Ground-state bootstrap of a Fermi–Pasta–Ulam–Tsingou chain with fixed ends

On the whole of ℝ³, with ħ = 1, H = ½(p_x² + p_y² + p_z²) + V and
  V = 0.5[x² + (y − x)² + (z − y)² + z²] + 0.5[x⁴ + (y − x)⁴ + (z − y)⁴ + z⁴] − 2x².
Bound the ground energy E₀ on both sides.

Bounds, including derived ones, are rounded outwards (lower ones down, upper ones up). Widths, growth factors and percentages come from the printed numbers, and keep two significant digits.

Expanded, V = x⁴ − 2x³y + 3x²y² − 2xy³ + y⁴ − 2y³z + 3y²z² − 2yz³ + z⁴ − x² − xy + y² − yz + z². The ground state is invariant under (x, y, z) → (−x, −y, −z). The partial derivatives of V are
  V_x = 4x³ − 6x²y + 6xy² − 2y³ − 2x − y
  V_y = −2x³ + 6x²y − 6xy² + 4y³ − 6y²z + 6yz² − 2z³ − x + 2y − z
  V_z = −2y³ + 6y²z − 6yz² + 4z³ − y + 2z
Stationarity, ⟨[H, O]⟩ = 0, gives
  O = xp_x: ⟨p_x²⟩ = 4⟨x⁴⟩ − 6⟨x³y⟩ + 6⟨x²y²⟩ − 2⟨xy³⟩ − 2⟨x²⟩ − ⟨xy⟩
  O = yp_y: ⟨p_y²⟩ = −2⟨x³y⟩ + 6⟨x²y²⟩ − 6⟨xy³⟩ + 4⟨y⁴⟩ − 6⟨y³z⟩ + 6⟨y²z²⟩ − 2⟨yz³⟩ − ⟨xy⟩ + 2⟨y²⟩ − ⟨yz⟩
  O = zp_z: ⟨p_z²⟩ = −2⟨y³z⟩ + 6⟨y²z²⟩ − 6⟨yz³⟩ + 4⟨z⁴⟩ − ⟨yz⟩ + 2⟨z²⟩
  O = xp_y − yp_x: −2⟨x⁴⟩ + 2⟨x³y⟩ − 2⟨xy³⟩ − 6⟨xy²z⟩ + 6⟨xyz²⟩ − 2⟨xz³⟩ + 2⟨y⁴⟩ − ⟨x²⟩ + 4⟨xy⟩ − ⟨xz⟩ + ⟨y²⟩ = 0
  O = xp_z − zp_x: −4⟨x³z⟩ + 6⟨x²yz⟩ − 2⟨xy³⟩ − 6⟨xyz²⟩ + 4⟨xz³⟩ + 2⟨y³z⟩ − ⟨xy⟩ + 4⟨xz⟩ + ⟨yz⟩ = 0
So E₀ = ⟨ε⟩, with ε = 3x⁴ − 6x³y + 9x²y² − 6xy³ + 3y⁴ − 6y³z + 9y²z² − 6yz³ + 3z⁴ − 2x² − 2xy + 2y² − 2yz + 2z².

Every state has ⟨O†O⟩ ≥ 0, and the ground state also has ⟨O†[H, O]⟩ ≥ 0, as O cannot lower its energy. For O = ∂_x + W, with a polynomial W, these are ⟨P⟩ ≥ 0 and ⟨N⟩ ≥ 0, where
  P = xV_x + W² − W_x, N = ½V_xx − 2WV_x + 0.5|∇W|², and likewise in the other variables.

From below:
  O = ∂_x + 0.9x − 0.8y − 0.2z: P₁ = 4x⁴ − 6x³y + 6x²y² − 2xy³ − 1.19x² − 2.44xy − 0.36xz + 0.64y² + 0.32yz + 0.04z² − 0.9
  O = ∂_y − 0.8x + 1.8y − 0.6z: P₂ = −2x³y + 6x²y² − 6xy³ + 4y⁴ − 6y³z + 6y²z² − 2yz³ + 0.64x² − 3.88xy + 0.96xz + 5.24y² − 3.16yz + 0.36z² − 1.8
  O = ∂_z − 0.2x − 0.6y + 1.8z: P₃ = −2y³z + 6y²z² − 6yz³ + 4z⁴ + 0.04x² + 0.24xy − 0.72xz + 0.36y² − 3.16yz + 5.24z² − 1.8
  ε − 0.5P₁ − 0.5P₂ − 0.5P₃ = x⁴ − 2x³y + 3x²y² − 2xy³ + y⁴ − 2y³z + 3y²z² − 2yz³ + z⁴ − 1.745x² + 1.04xy + 0.06xz − 1.12y² + yz − 0.82z² + 2.25
This equals 1.03 + vᵀGv, where the positive pivots of G's Gaussian elimination show that it is a sum of squares:
  v = (z², yz, y², xz, xy, x², 1), G = [1, −1, 0.2, 0, 0.39, −0.14, −0.41; −1, 2.6, −1, −0.39, −0.15, 0.08, 0.5; 0.2, −1, 1, 0.15, −1, 0.53, −0.56; 0, −0.39, 0.15, 0.28, −0.08, 0, 0.03; 0.39, −0.15, −1, −0.08, 1.94, −1, 0.52; −0.14, 0.08, 0.53, 0, −1, 1, −0.8725; −0.41, 0.5, −0.56, 0.03, 0.52, −0.8725, 1.22], pivots ≈ 1.0, 1.6, 0.56, 0.18, 0.060, 0.47, 0.018
Hence E₀ ≥ 1.03.

From above:
  O = ∂_x + 2.59x − 0.372y − 0.221z: N₄ = −20.72x⁴ + 34.056x³y + 1.768x³z − 35.544x²y² − 2.652x²yz + 14.824xy³ + 2.652xy²z − 1.488y⁴ − 0.884y³z + 16.36x² − 2.308xy − 0.884xz + 2.256y² − 0.442yz + 2.4476625
  O = ∂_y − 0.372x + 3.05y − 0.098z: N₅ = −1.488x⁴ + 16.664x³y − 0.392x³z − 41.064x²y² + 1.176x²yz + 39.576xy³ − 5.64xy²z + 4.464xyz² − 1.488xz³ − 24.4y⁴ + 37.384y³z − 37.776y²z² + 13.376yz³ − 0.392z⁴ + 2.256x² + 1.588xy − 0.94xz − 6.2y² + 0.492yz + 2.804z² + 5.725244
  O = ∂_z − 0.221x − 0.098y + 2.93z: N₆ = −0.884xy³ + 2.652xy²z − 2.652xyz² + 1.768xz³ − 0.392y⁴ + 12.896y³z − 36.336y²z² + 35.944yz³ − 23.44z⁴ − 0.442xy + 0.884xz + 2.804y² + 0.252yz − 5.72z² + 5.3216725
  −ε − 0.181N₄ − 0.174N₅ − 0.192N₆ = 1.009232x⁴ − 3.063672x³y − 0.2518x³z + 4.5786x²y² + 0.275388x²yz − 3.39964xy³ − 0.007836xy²z − 0.267552xyz² − 0.080544xz³ + 1.590192y⁴ − 2.820844y³z + 4.549536y²z² − 3.228672yz³ + 1.568688z⁴ − 1.353704x² + 2.2263xy + 0.153836xz − 1.867904y² + 1.94601yz − 1.389656z² − 2.4609804885
This equals −3.3 + vᵀGv:
  v = (z², yz, y², xz, xy, x², 1), G = [1.568688, −1.614336, 0.657, −0.040272, −0.111, −0.042, −0.694828; −1.614336, 3.235536, −1.410422, −0.022776, 0.15, −0.132, 0.973005; 0.657, −1.410422, 1.590192, −0.153918, −1.69982, 0.818, −0.933952; −0.040272, −0.022776, −0.153918, 0.084, 0.269694, −0.1259, 0.076918; −0.111, 0.15, −1.69982, 0.269694, 2.9426, −1.531836, 1.11315; −0.042, −0.132, 0.818, −0.1259, −1.531836, 1.009232, −0.676852; −0.694828, 0.973005, −0.933952, 0.076918, 1.11315, −0.676852, 0.8390195115], pivots ≈ 1.6, 1.6, 0.97, 0.052, 0.18, 0.011, 0.028
Hence E₀ ≤ 3.3.

Give weight 1 to x, y and z and weight 2 to each momentum. Both conditions, for all O up to a total weight, and stationarity, for products of two such O, form a semidefinite program in the moments. Its least and greatest ⟨H⟩ bound E₀, and its duals are checked exactly. The width between the bounds is relative to the zero-point energy, E₀ − min V ≈ 2.95.

constraints | free moments | lower | upper | width | seconds
⟨V⟩ with position moments only | 21 | −0.8572 | none | — | 0.02
weight 2, without ⟨O†[H, O]⟩ ≥ 0 | 18 | 1.19 | none | — | 0.02
weight 2 (13 operators) | 18 | 1.19 | 2.84 | 0.56 | 0.04
weight 3 (32 operators) | 52 | 2.071 | 2.25 | 0.061 | 0.3
weight 4 (71 operators) | 109 | 2.09005 | 2.104 | 0.0047 | 3
weight 5 (140 operators) | 225 | 2.0902861 | 2.090322 | 1.2×10⁻⁵ | 46

Trial states give E₀ ≤ 2.53 (Hartree product) and E₀ ≤ 2.0902891 (24 oscillator states a variable). The bootstrap's upper bound passes the first at weight 3.

With constraints left out at weight 4, each bound's distance from the opposite end of the best interval, [2.0902861, 2.0902891], grows by the factor in brackets:

restriction | lower | upper
no O above weight 2 mixes three variables | 2.08999 (×1.3) | 2.105 (×1.1)
⟨O†O⟩ only without momenta | 1.76 (×1400) | 2.24 (×11)
⟨O†[H, O]⟩ ≥ 0 only to weight 3, stationarity kept | 2.071 (×81) | 2.25 (×12)
⟨O†O⟩ only to weight 3 | 2.079 (×47) | 2.175 (×6.2)
no O of weight 4 acts on y | 2.0877 (×11) | 2.150 (×4.4)

The same constraints bound other means. The further columns are uncertified.

mean of | certified at weight 4 | a loose optimum at weight 2, without ⟨O†[H, O]⟩ ≥ 0 | Hartree product state
x² | [0.580, 0.601] | 1.15 | 0.52
y² | [0.397, 0.409] | 0.67 | 0.31
z² | [0.2828, 0.2861] | 0.40 | 0.25
xy | [0.289, 0.306] | 0.63 | 0.17
yz | [0.1522, 0.1588] | 0.29 | 0.073
xz | [0.1417, 0.1507] | 0.32 | 0.10
x⁴ | [0.796, 0.832] | 1.31 | 0.62
p_x² | [0.758, 0.783] | 0.46 | 0.94

The covariance of x and y is in [0.289, 0.306], so they are correlated. A Gaussian with variances 0.26, 0.19 and 0.21, centred at (0.46, 0.33, 0.2), gives E₀ ≤ 2.562, above the best upper bound by 16% of the zero-point energy. The harmonic approximation min V + ½Σω, with min V ≈ −0.857 and ω ≈ 1.22, 2.20, 2.77, gives 2.238, which is provably too high.